Closed walks for free fermions on a graph of ten sites and 16 bonds

Each site has one fermion mode, and the number of particles is free. Enclose the lowest eigenvalue E₀ of
  (a) H = (−c₁†c₂ − c₁†c₃ − c₁†c₄ − c₂†c₅ − c₃†c₄ − c₃†c₆ − c₃†c₇ − c₄†c₆ − c₄†c₈ − c₅†c₇ − c₅†c₉ − c₅†c₁₀ − c₆†c₁₀ − c₇†c₁₀ − c₈†c₉ − c₉†c₁₀ + h.c.)
  (b) H = (c₁†c₂ − c₁†c₃ + c₁†c₄ − 2c₂†c₅ − c₃†c₄ − 2c₃†c₆ + c₃†c₇ − c₄†c₆ − 2c₄†c₈ − c₅†c₇ + c₅†c₉ − c₅†c₁₀ + c₆†c₁₀ − 2c₇†c₁₀ + c₈†c₉ − c₉†c₁₀ + h.c.) + 2c₁†c₁ + c₃†c₃ + c₄†c₄ + c₅†c₅ + 2c₆†c₆ + 2c₇†c₇ + 2c₉†c₉ + c₁₀†c₁₀
  (c) H = (−3c₁†c₂ − 3c₁†c₃ − c₁†c₄ − 3c₂†c₅ − c₃†c₄ − c₃†c₆ − 3c₃†c₇ − 3c₄†c₆ − 3c₄†c₈ − 3c₅†c₇ − c₅†c₉ − c₅†c₁₀ − 3c₆†c₁₀ − c₇†c₁₀ − 3c₈†c₉ − 3c₉†c₁₀ + h.c.)

Bounds, including intermediate ones, are rounded outwards (lower ones down, upper ones up). Percentages come from the rounded numbers as printed.

(a) Let T be the one-particle matrix. Filling its negative levels gives E₀ = (tr T − S)/2, with S = tr |T|. S is bounded through the traces of powers of T, which are sums over closed walks. Here tr T = 0. Applied to each site's unit vector, T, T² and T³ give
  site 1 (and 9, in another order): (0, −1, −1, −1, 0, 0, 0, 0, 0, 0), (3, 0, 1, 1, 1, 2, 1, 1, 0, 0), (−2, −4, −7, −7, −1, −2, −2, −1, −2, −4)
  site 2 (and 8): (−1, 0, 0, 0, −1, 0, 0, 0, 0, 0), (0, 2, 1, 1, 0, 0, 1, 0, 1, 1), (−4, 0, −2, −1, −5, −3, −2, −2, −1, −2)
  site 3 (and 10): (−1, 0, 0, −1, 0, −1, −1, 0, 0, 0), (1, 1, 4, 2, 1, 1, 0, 1, 0, 2), (−7, −2, −4, −7, −3, −8, −7, −2, −4, −2)
  site 4 (and 5): (−1, 0, −1, 0, 0, −1, 0, −1, 0, 0), (1, 1, 2, 4, 0, 1, 1, 0, 1, 1), (−7, −1, −7, −4, −4, −7, −3, −5, −1, −3)
  site 6 (and 7): (0, 0, −1, −1, 0, 0, 0, 0, 0, −1), (2, 0, 1, 1, 1, 3, 2, 1, 1, 0), (−2, −3, −8, −7, −3, −2, −2, −2, −2, −7)
Their squared norms add up to tr T² = 2·3 + 2·2 + 2·4 + 2·4 + 2·3 = 32, tr T⁴ = 2·18 + 2·9 + 2·29 + 2·26 + 2·22 = 208 and tr T⁶ = 2·148 + 2·68 + 2·264 + 2·224 + 2·200 = 1808. By Hölder's inequality, √((tr T²)³/tr T⁴) ≤ S ≤ √(n tr T²) for n sites. That is √(32³/208) ≤ S ≤ √(10·32), or 12.5514 ≤ S ≤ 17.8886.

By the rows' sums of absolute values, every level has a size x between 0 and 4. Sum over the levels a polynomial that is nonnegative there, and whose only odd power is x:
  (2x − 3)²(4 − x)(x + 7) = −4x⁴ + 139x² − 363x + 252, so S ≤ (−4·208 + 139·32 + 252·10)/363 = 6136/363 ≤ 16.9036
  (2x² − 9x + 8)²(4x² + 36x + 97) = 16x⁶ − 456x⁴ + 6033x² − 11664x + 6208, so S ≤ (16·1808 − 456·208 + 6033·32 + 6208·10)/11664 = 146/9 ≤ 16.2223
  x(2x − 5)²(4 − x)(36x² + 324x + 845) = −144x⁶ + 4504x⁴ − 56325x² + 84500x, so S ≥ (144·1808 − 4504·208 + 56325·32)/84500 ≥ 13.3244
Finally, E₀ = −S/2.

Hence −8.1112 ≤ E₀ ≤ −6.6622, a gap of 22% of the upper bound's depth below the spectrum's mean (at 0). Numerically (uncertified) E₀ ≈ −7.6919, so the upper bound has 71% of the slack.

(b) Here tr T = 12. Applied to each site's unit vector, T, T² and T³ give
  site 1 (and 9): (2, 1, −1, 1, 0, 0, 0, 0, 0, 0), (7, 2, −4, 4, −2, 1, −1, −2, 0, 0), (24, 11, −18, 18, −5, 6, −4, −8, −4, 5)
  site 2 (and 8): (1, 0, 0, 0, −2, 0, 0, 0, 0, 0), (2, 5, −1, 1, −2, 0, 2, 0, −2, 2), (11, 6, −2, 4, −18, 3, 1, −4, −8, 2)
  site 3 (and 10): (−1, 0, 1, −1, 0, −2, 1, 0, 0, 0), (−4, −1, 8, −1, −1, −5, 3, 2, 0, −4), (−18, −2, 26, −12, 2, −29, 23, 2, 5, −14)
  site 4 (and 5): (1, 0, −1, 1, 0, −1, 0, −2, 0, 0), (4, 1, −1, 8, 0, −1, −1, −2, −2, −1), (18, 4, −12, 18, −2, −9, −1, −18, −5, 2)
  site 6 (and 7): (0, 0, −2, −1, 0, 2, 0, 0, 0, 1), (1, 0, −5, −1, −1, 10, −4, 2, −1, 3), (6, 3, −29, −9, −1, 34, −18, 1, −4, 23)
So tr T² = 2·7 + 2·5 + 2·8 + 2·8 + 2·10 = 76, tr T⁴ = 2·95 + 2·47 + 2·137 + 2·93 + 2·158 = 1060 and tr T⁶ = 2·1527 + 2·595 + 2·2747 + 2·1247 + 2·2994 = 18220. By Hölder's inequality, √(76³/1060) ≤ S ≤ √(10·76), or 20.3501 ≤ S ≤ 27.5681.

Now x ≤ 6:
  (2x − 5)²(6 − x)(x + 11) = −4x⁴ + 339x² − 1445x + 1650, so S ≤ (−4·1060 + 339·76 + 1650·10)/1445 ≤ 26.3142
  (x² − 6x + 7)²(x² + 12x + 43) = x⁶ − 51x⁴ + 1191x² − 3024x + 2107, so S ≤ (18220 − 51·1060 + 1191·76 + 2107·10)/3024 ≤ 25.0483
Finally, E₀ = (12 − S)/2.

Hence −6.5242 ≤ E₀ ≤ −4.1750, a gap of 23% of the upper bound's depth below the spectrum's mean (at 6). Numerically E₀ ≈ −5.9171, so the upper bound has 74% of the slack.

(c) Here tr T = 0. Applied to each site's unit vector, T, T² and T³ give
  site 1 (and 9): (0, −3, −3, −1, 0, 0, 0, 0, 0, 0), (19, 0, 1, 3, 9, 6, 9, 3, 0, 0), (−6, −84, −93, −47, −27, −10, −30, −9, −18, −36)
  site 2 (and 8): (−3, 0, 0, 0, −3, 0, 0, 0, 0, 0), (0, 18, 9, 3, 0, 0, 9, 0, 3, 3), (−84, 0, −30, −9, −87, −27, −30, −18, −9, −18)
  site 3 (and 10): (−3, 0, 0, −1, 0, −1, −3, 0, 0, 0), (1, 9, 20, 6, 9, 3, 0, 3, 0, 6), (−93, −30, −12, −39, −33, −56, −93, −18, −36, −18)
  site 4 (and 5): (−1, 0, −1, 0, 0, −3, 0, −3, 0, 0), (3, 3, 6, 20, 0, 1, 3, 0, 9, 9), (−47, −9, −39, −12, −36, −93, −27, −87, −27, −33)
  site 6 (and 7): (0, 0, −1, −3, 0, 0, 0, 0, 0, −3), (6, 0, 3, 1, 3, 19, 6, 9, 9, 0), (−10, −27, −56, −93, −27, −6, −18, −30, −30, −93)
So tr T² = 2·19 + 2·18 + 2·20 + 2·20 + 2·19 = 192, tr T⁴ = 2·578 + 2·513 + 2·653 + 2·626 + 2·614 = 5968 and tr T⁶ = 2·21380 + 2·17964 + 2·26032 + 2·24016 + 2·24152 = 227088. By Hölder's inequality, √(192³/5968) ≤ S ≤ √(10·192), or 34.4379 ≤ S ≤ 43.8179.

Now x ≤ 8:
  (x − 4)²(8 − x)(x + 16) = −x⁴ + 176x² − 1152x + 2048, so S ≤ (−5968 + 176·192 + 2048·10)/1152 = 3019/72 ≤ 41.9306
  (x² − 9x + 17)²(x² + 18x + 98) = x⁶ − 111x⁴ + 6051x² − 24786x + 28322, so S ≤ (227088 − 111·5968 + 6051·192 + 28322·10)/24786 ≤ 40.7348
Finally, E₀ = −S/2.

Hence −20.3674 ≤ E₀ ≤ −17.2189, a gap of 18% of the upper bound's depth below the spectrum's mean (at 0). Numerically E₀ ≈ −19.5351, so the upper bound has 74% of the slack.